Ground-state bootstrap of a ring of quartic oscillators with one diagonal

On the whole of ℝ⁴, with ħ = 1, H = ½(p_x² + p_y² + p_z² + p_w²) + V and
  V = (x² + y² + z² + w²) + 0.1(x⁴ + y⁴ + z⁴ + w⁴) + [(x − w)⁴ + (x − y)⁴ + (x − z)⁴ + (y − z)⁴ + (z − w)⁴] + x².
Bound the ground energy E₀ on both sides.

Bounds, including derived ones, are rounded outwards (lower ones down, upper ones up). Widths and growth factors come from the printed numbers, and keep two significant digits.

Expanded, V = 3.1x⁴ − 4x³y − 4x³z − 4x³w + 6x²y² + 6x²z² + 6x²w² − 4xy³ − 4xz³ − 4xw³ + 2.1y⁴ − 4y³z + 6y²z² − 4yz³ + 3.1z⁴ − 4z³w + 6z²w² − 4zw³ + 2.1w⁴ + 2x² + y² + z² + w². The ground state is invariant under (x, y, z, w) → (−x, −y, −z, −w) and (y, w) → (w, y). The partial derivatives of V are
  V_x = 12.4x³ − 12x²y − 12x²z − 12x²w + 12xy² + 12xz² + 12xw² − 4y³ − 4z³ − 4w³ + 4x
  V_y = −4x³ + 12x²y − 12xy² + 8.4y³ − 12y²z + 12yz² − 4z³ + 2y
  V_z = −4x³ + 12x²z − 12xz² − 4y³ + 12y²z − 12yz² + 12.4z³ − 12z²w + 12zw² − 4w³ + 2z
  V_w = −4x³ + 12x²w − 12xw² − 4z³ + 12z²w − 12zw² + 8.4w³ + 2w
Stationarity, ⟨[H, O]⟩ = 0, gives
  O = xp_x: ⟨p_x²⟩ = 12.4⟨x⁴⟩ − 12⟨x³y⟩ − 12⟨x³z⟩ − 12⟨x³w⟩ + 12⟨x²y²⟩ + 12⟨x²z²⟩ + 12⟨x²w²⟩ − 4⟨xy³⟩ − 4⟨xz³⟩ − 4⟨xw³⟩ + 4⟨x²⟩
  O = yp_y: ⟨p_y²⟩ = −4⟨x³y⟩ + 12⟨x²y²⟩ − 12⟨xy³⟩ + 8.4⟨y⁴⟩ − 12⟨y³z⟩ + 12⟨y²z²⟩ − 4⟨yz³⟩ + 2⟨y²⟩
  O = zp_z: ⟨p_z²⟩ = −4⟨x³z⟩ + 12⟨x²z²⟩ − 12⟨xz³⟩ − 4⟨y³z⟩ + 12⟨y²z²⟩ − 12⟨yz³⟩ + 12.4⟨z⁴⟩ − 12⟨z³w⟩ + 12⟨z²w²⟩ − 4⟨zw³⟩ + 2⟨z²⟩
  O = xp_y − yp_x: −4⟨x⁴⟩ − 0.4⟨x³y⟩ + 12⟨x²yz⟩ + 12⟨x²yw⟩ − 3.6⟨xy³⟩ − 12⟨xy²z⟩ − 12⟨xyw²⟩ − 4⟨xz³⟩ + 4⟨y⁴⟩ + 4⟨yz³⟩ + 4⟨yw³⟩ − 2⟨xy⟩ = 0
  O = xp_z − zp_x: −4⟨x⁴⟩ − 0.4⟨x³z⟩ + 12⟨x²yz⟩ + 12⟨x²zw⟩ − 4⟨xy³⟩ − 12⟨xyz²⟩ + 0.4⟨xz³⟩ − 12⟨xz²w⟩ − 4⟨xw³⟩ + 4⟨y³z⟩ + 4⟨z⁴⟩ + 4⟨zw³⟩ − 2⟨xz⟩ = 0
  O = xp_w − wp_x: −4⟨x⁴⟩ − 0.4⟨x³w⟩ + 12⟨x²yw⟩ + 12⟨x²zw⟩ − 12⟨xy²w⟩ − 4⟨xz³⟩ − 12⟨xzw²⟩ − 3.6⟨xw³⟩ + 4⟨y³w⟩ + 4⟨z³w⟩ + 4⟨w⁴⟩ − 2⟨xw⟩ = 0
So E₀ = ⟨ε⟩, with ε = 9.3x⁴ − 12x³y − 12x³z − 12x³w + 18x²y² + 18x²z² + 18x²w² − 12xy³ − 12xz³ − 12xw³ + 6.3y⁴ − 12y³z + 18y²z² − 12yz³ + 9.3z⁴ − 12z³w + 18z²w² − 12zw³ + 6.3w⁴ + 4x² + 2y² + 2z² + 2w².

Every state has ⟨O†O⟩ ≥ 0, and the ground state also has ⟨O†[H, O]⟩ ≥ 0, as O cannot lower its energy. For O = ∂_x + W, with a polynomial W, these are ⟨P⟩ ≥ 0 and ⟨N⟩ ≥ 0, where
  P = xV_x + W² − W_x, N = ½V_xx − 2WV_x + 0.5|∇W|², and likewise in the other variables.

From below:
  O = ∂_x + 3.1x − 0.4y − 0.4z − 0.4w: P₁ = 12.4x⁴ − 12x³y − 12x³z − 12x³w + 12x²y² + 12x²z² + 12x²w² − 4xy³ − 4xz³ − 4xw³ + 13.61x² − 2.48xy − 2.48xz − 2.48xw + 0.16y² + 0.32yz + 0.32yw + 0.16z² + 0.32zw + 0.16w² − 3.1
  O = ∂_y − 0.4x + 2.3y − 0.4z − 0.1w: P₂ = −4x³y + 12x²y² − 12xy³ + 8.4y⁴ − 12y³z + 12y²z² − 4yz³ + 0.16x² − 1.84xy + 0.32xz + 0.08xw + 7.29y² − 1.84yz − 0.46yw + 0.16z² + 0.08zw + 0.01w² − 2.3
  O = ∂_z − 0.4x − 0.4y + 2.7z − 0.4w: P₃ = −4x³z + 12x²z² − 12xz³ − 4y³z + 12y²z² − 12yz³ + 12.4z⁴ − 12z³w + 12z²w² − 4zw³ + 0.16x² + 0.32xy − 2.16xz + 0.32xw + 0.16y² − 2.16yz + 0.32yw + 9.29z² − 2.16zw + 0.16w² − 2.7
  O = ∂_w − 0.4x − 0.1y − 0.4z + 2.3w: P₄ = −4x³w + 12x²w² − 12xw³ − 4z³w + 12z²w² − 12zw³ + 8.4w⁴ + 0.16x² + 0.08xy + 0.32xz − 1.84xw + 0.01y² + 0.08yz − 0.46yw + 0.16z² − 1.84zw + 7.29w² − 2.3
  ε − 0.5P₁ − 0.5P₂ − 0.5P₃ − 0.5P₄ = 3.1x⁴ − 4x³y − 4x³z − 4x³w + 6x²y² + 6x²z² + 6x²w² − 4xy³ − 4xz³ − 4xw³ + 2.1y⁴ − 4y³z + 6y²z² − 4yz³ + 3.1z⁴ − 4z³w + 6z²w² − 4zw³ + 2.1w⁴ − 3.045x² + 1.96xy + 2xz + 1.96xw − 1.81y² + 1.8yz + 0.14yw − 2.885z² + 1.8zw − 1.81w² + 5.2
This is 4.25 plus a sum of squares, whose exact Gram matrix has size 11.
Hence E₀ ≥ 4.25.

Give weight 1 to x, y, z and w and weight 2 to each momentum. Both conditions, for all O up to a total weight, and stationarity, for products of two such O, form a semidefinite program in the moments. Its least and greatest ⟨H⟩ bound E₀, and its duals are checked exactly. The width between the bounds is relative to the zero-point energy, E₀ − min V ≈ 5.11.

constraints | free moments | lower | upper | width | seconds
⟨V⟩ with position moments only | 29 | 0 | none | — | 0.05
weight 2, without ⟨O†[H, O]⟩ ≥ 0 | 26 | 4.41 | none | — | 0.06
weight 2 (19 operators) | 26 | 4.41 | 6.18 | 0.35 | 0.1
weight 3 (55 operators) | 88 | 5.1090 | 5.176 | 0.013 | 1
weight 4 (140 operators) | 228 | 5.113226 | 5.11380 | 1.1×10⁻⁴ | 21

Trial states give E₀ ≤ 5.41 (Hartree product) and E₀ ≤ 5.113245 (15 oscillator states a variable). The bootstrap's upper bound passes the first at weight 3.

With constraints left out at weight 3, each bound's distance from the opposite end of the best interval, [5.113226, 5.113245], grows by the factor in brackets:

restriction | lower | upper
momenta appear in no product | 5.098 (×3.6) | 5.99 (×14)
no O above weight 2 mixes three variables | 5.1088 (×1.0) | 5.176 (×1.0)
⟨O†[H, O]⟩ ≥ 0 only to weight 2, stationarity kept | 4.41 (×170) | 6.18 (×17)
no O of weight 3 acts on x | 4.88 (×55) | 5.44 (×5.2)
no O of weight 3 acts on z | 4.85 (×62) | 5.57 (×7.3)

The same constraints bound other means. The further columns are uncertified.

mean of | certified at weight 3 | a loose optimum at weight 2, without ⟨O†[H, O]⟩ ≥ 0 | Hartree product state
x² | [0.1593, 0.1619] | 0.1765 | 0.13
y² | [0.1951, 0.1995] | 0.23 | 0.17
z² | [0.1756, 0.1796] | 0.20 | 0.14
xy | [0.0408, 0.0427] | 0.034 | 0 within 10⁻⁴
zw | [0.0457, 0.0482] | 0.040 | 0 within 10⁻⁴
yw | [0.0237, 0.0282] | 0.018 | 0 within 10⁻⁴
x⁴ | [0.0756, 0.0782] | 0.08850 | 0.050
p_x² | [1.768, 1.795] | 1.53 | 1.90

The loose optimum has ⟨x⁴⟩/⟨x²⟩² = 2.84, while the true ratio is in [2.88, 3.09]. O = 0.85x + y + z + w + 0.01x³ − 0.01x²y − 0.01x²w has zero mean, ⟨O[H, O]⟩ ≤ 1.8608 and ⟨O²⟩ ≥ 1.1392, so E₁ − E₀ ≤ 1.634 (diagonalization gives 1.632). The variance of z is at least 0.175, so the dipole sum rule makes its polarizability at least 4 × 0.175² ≥ 0.122.